Classical Heisenberg spins on the compressed body-centred tetragonal lattice, with J₁, J₂, J₃, J₄ and J₅

The infinite compressed body-centred tetragonal lattice consists of the integer points (x, y, z) with all three coordinates even or all odd, with metric R² = 2x² + 2y² + z². Each site has a classical unit vector S in three dimensions, and H = Σ J Sᵢ·Sⱼ, counting each pair once, with couplings labelled by symmetry class.

class | R² | example | pairs per site
1 | 4 | (0,0,0) to (0,0,2) | 1
2 | 5 | (0,0,0) to (1,1,1) | 4
3 | 8 | (0,0,0) to (2,0,0) | 2
4 | 12 | (0,0,0) to (2,0,2) | 4
5 | 13 | (0,0,0) to (1,1,3) | 4

Bound the ground-state energy per site, E₀, for (J₁, J₂, J₃, J₄, J₅) = (5, −3, −1, 3, 2), (3, 2, 2, 1, 1), (−6, 3, 2, −2, −3) and (−8, 3, 1, 2, 1).

Decimal bounds are rounded outwards (lower ones down, upper ones up). The field that saturates the spins is rounded up, and gaps come from the printed bounds.

The Luttinger–Tisza method relaxes |S| = 1 on every site to ⟨|S|²⟩ = 1 on average. The energy is then a quadratic form in Fourier modes, so E₀ ≥ min λ(k), where λ is Λ = ½ Σ J e^(ik·r), summed over the separations r. Here k·r = ux + vy + wz.
Λ = J₁ cos 2w + 4J₂ cos u cos v cos w + J₃(cos 2u + cos 2v) + 2J₄(cos 2u cos 2w + cos 2v cos 2w) + 4J₅ cos u cos v cos 3w

Symmetric points of the zone give:
k₁ = (0°, 0°, 0°): J₁ + 4J₂ + 2J₃ + 4J₄ + 4J₅
k₂ = (180°, 0°, 0°): J₁ − 4J₂ + 2J₃ + 4J₄ − 4J₅
k₃ = (90°, 90°, 0°): J₁ − 2J₃ − 4J₄
k₄ = (90°, 0°, 90°): −J₁
k₅ = (90°, 90°, 90°): 4J₄ − J₁ − 2J₃

For (5, −3, −1, 3, 2), in terms of each class's mean C = ⟨Sᵢ·Sⱼ⟩, the energy per site is E = 5C₁ − 12C₂ − 2C₃ + 12C₄ + 8C₅ ≥ −39. A squared sum of the spins a, b, c, … of a cluster is never negative, and averaging it over the cluster's symmetry images constrains these means. Brackets give the classes of its pairs. Elaborate squares can do better than simple ones, but are listed only where they match the best bound from λ.
On the triangle a (0,0,−2), b (0,0,0), c (1,1,1) [ab in class 1; bc in 2; ac in 5], ⟨|2a + b + c|²⟩ = 6 + 4C₁ + 2C₂ + 4C₅, so L₁ = 3 + 2C₁ + C₂ + 2C₅ ≥ 0.
On the triangle a (0,0,0), b (1,1,1), c (2,0,2) [ab, bc in 2; ac in 4], L₂ = ⟨|a − b + c|²⟩ = 3 − 4C₂ + 2C₄ ≥ 0.
On the tetrahedron a (0,0,0), b (2,0,0), c (1,1,1), d (0,0,2) [ad in 1; ac, bc, cd in 2; ab in 3; bd in 4], L₃ = ⟨|a + b − c + 2d|²⟩ = 7 + 4C₁ − 8C₂ + 2C₃ + 4C₄ ≥ 0.
On (0,0,−2), (2,0,0), (1,1,1) [bc in 2; ab in 4; ac in 5], ⟨|2a + b + c|²⟩ = 6 + 2C₂ + 4C₄ + 4C₅, so L₄ = 3 + C₂ + 2C₄ + 2C₅ ≥ 0. So E + 107/4 = 2L₁ + (7/2)L₂ + (1/4)L₃ + 2L₄ + (5/2)(1 − C₃) ≥ 0.
In floating point, λ = 11, 19, −5, −5, 9 at the symmetric points. A numerical search suggests the line k = (0, 0, q). Along it, with t = cos q, λ = 32t³ + 34t² − 36t − 19, which is least at t = 0.3532. The least found is −26.0637, at k = (0°, 0°, 69.3°). A grid of N steps along each reciprocal period misses at most B(2π/N)²/8, where B sums bounds on Λ's second derivatives in those phases. With B = 98, the grids N = 8, 64, 8192 (refined only where needed, in interval arithmetic) have the least λ = −23.5563, −26.0054, −26.0637, and so prove E₀ ≥ −31.2, −26.124, −26.0638.
Coplanar spins at azimuth k·r on the site at r, with k = (0°, 0°, 69.3°), all at polar angle 90° (as whenever none is given), have C = (−0.750111, 0.353475, 1, −0.750111, −0.883766) and E ≤ −26.0637. So −26.0638 ≤ E₀ ≤ −26.0637. Relative to the size of the upper bound, the gaps were 50% (bonds), 2.6% (squares) and 0.00038% (Luttinger–Tisza, all from the grid and rounding). The lower bound used only ⟨|S|²⟩ = 1, so it holds for every mode. The uniform mode has eigenvalue 11, so at magnetization M, E ≥ −26.0638 + 37.0638M², and a field h ≥ 74.13, which adds −hM, saturates the spins.

For (3, 2, 2, 1, 1), E = 3C₁ + 8C₂ + 4C₃ + 4C₄ + 4C₅ ≥ −23.
On a (0,0,−2), b (2,0,−2), c (0,0,0), d (2,0,0), e (1,−1,1), f (1,1,1) [ac, bd in 1; ce, cf, de, df in 2; ab, cd, ef in 3; ad, bc in 4; ae, af, be, bf in 5], ⟨|a + b + c + d + e + f|²⟩ = 6 + 4C₁ + 8C₂ + 6C₃ + 4C₄ + 8C₅, so L₅ = 3 + 2C₁ + 4C₂ + 3C₃ + 2C₄ + 4C₅ ≥ 0.
On a (1,−1,−1), b (0,0,0), c (2,0,0), d (1,1,1), e (0,0,2), f (2,0,2) [be, cf in 1; ab, ac, bd, cd, de, df in 2; bc, ef in 3; ad, bf, ce in 4; ae, af in 5], ⟨|a + b + c + d + e + f|²⟩ = 6 + 4C₁ + 12C₂ + 4C₃ + 6C₄ + 4C₅, so L₆ = 3 + 2C₁ + 6C₂ + 2C₃ + 3C₄ + 2C₅ ≥ 0. So E + 5 = (1/2)L₅ + L₆ + (1/2)(1 + C₃) ≥ 0.
Here λ = 23, −1, −5, −3, −3 at the symmetric points. The least found is −5, at k₃.
Collinear spins with k = (90°, 90°, 0°) have C = (1, 0, −1, −1, 0) and E = −5. So E₀ = −5. The gaps were 360% (bonds) and 0 (squares).

For (−6, 3, 2, −2, −3), E = −6C₁ + 12C₂ + 4C₃ − 8C₄ − 12C₅ ≥ −42.
On the parallelogram a (1,1,−1), b (0,0,0), c (1,1,1), d (0,0,2) [ac, bd in 1; ab, bc, cd in 2; ad in 5], ⟨|a + b − c − d|²⟩ = 4 − 4C₁ + 2C₂ − 2C₅, so L₇ = 2 − 2C₁ + C₂ − C₅ ≥ 0.
On the tetrahedron a (0,0,−2), b (0,0,0), c (2,0,0), d (1,1,1) [ab in 1; bd, cd in 2; bc in 3; ac in 4; ad in 5], L₈ = ⟨|b + c + 2d − a|²⟩ = 7 − 2C₁ + 8C₂ + 2C₃ − 2C₄ − 4C₅ ≥ 0.
On a (0,0,0), b (2,0,0), c (1,1,1), d (0,0,2), e (1,−1,3), f (1,1,3) [ad, cf in 1; ac, bc, cd, de, df in 2; ab, ef in 3; bd, ce in 4; ae, af, be, bf in 5], ⟨|d + e + f − a − b − c|²⟩ = 6 − 4C₁ + 6C₂ + 4C₃ − 4C₄ − 8C₅, so L₉ = 3 − 2C₁ + 3C₂ + 2C₃ − 2C₄ − 4C₅ ≥ 0.
On the tetrahedron a (1,−1,−1), b (0,0,0), c (1,1,1), d (2,0,2) [ab, bc, cd in 2; ac, bd in 4; ad in 5], ⟨|c + d − a − b|²⟩ = 4 + 2C₂ − 4C₄ − 2C₅, so L₁₀ = 2 + C₂ − 2C₄ − C₅ ≥ 0. So E + 29/2 = (1/2)L₇ + (1/2)L₈ + 2L₉ + (3/2)L₁₀ + (1 − C₃) ≥ 0.
Here λ = −10, −10, −2, 6, −6 at the symmetric points. A numerical search suggests the line k = (180°, 0, q). Along it, with t = cos q, λ = 48t³ − 28t² − 48t + 18, which is least at t = 0.8037. The least found is −13.7452, at k = (180°, 0°, 36.5°). With B = 104, the grids N = 8, 64, 8192 have the least λ = −12.9706, −13.7327, −13.74517, and so prove E₀ ≥ −21.0, −13.86, −13.7452.
Coplanar spins with k = (180°, 0°, 36.5°) have C = (0.292372, −0.803857, 1, 0.292372, 0.333807) and E ≤ −13.7451. So −13.7452 ≤ E₀ ≤ −13.7451. The gaps were 206% (bonds), 5.5% (squares) and 0.00073% (Luttinger–Tisza, all from the grid and rounding).

For (−8, 3, 1, 2, 1), E = −8C₁ + 12C₂ + 2C₃ + 8C₄ + 4C₅ ≥ −34.
On the tetrahedron a (0,0,0), b (2,0,0), c (1,−1,1), d (1,1,1) [ac, ad, bc, bd in 2; ab, cd in 3], ⟨|a + b + c + d|²⟩ = 4 + 8C₂ + 4C₃, so L₁₁ = 1 + 2C₂ + C₃ ≥ 0.
On the tetrahedron a (0,0,0), b (2,0,0), c (1,−1,3), d (1,1,3) [ab, cd in 3; ac, ad, bc, bd in 5], ⟨|a + b + c + d|²⟩ = 4 + 4C₃ + 8C₅, so L₁₂ = 1 + C₃ + 2C₅ ≥ 0.
On the rectangle a (0,0,0), b (2,0,0), c (0,0,2), d (2,0,2) [ac, bd in 1; ab, cd in 3; ad, bc in 4], ⟨|b + c − a − d|²⟩ = 4 − 4C₁ − 4C₃ + 4C₄, so L₁₃ = 1 − C₁ − C₃ + C₄ ≥ 0. So E + 18 = 6L₁₁ + 2L₁₂ + 6L₁₃ + 2(1 − C₁) + 2(1 + C₄) ≥ 0.
Here λ = 18, −14, −18, 8, 14 at the symmetric points. The least found is −18, at k₃.
Collinear spins with k = (90°, 90°, 0°) have C = (1, 0, −1, −1, 0) and E = −18. So E₀ = −18. The gaps were 89% (bonds) and 0 (squares).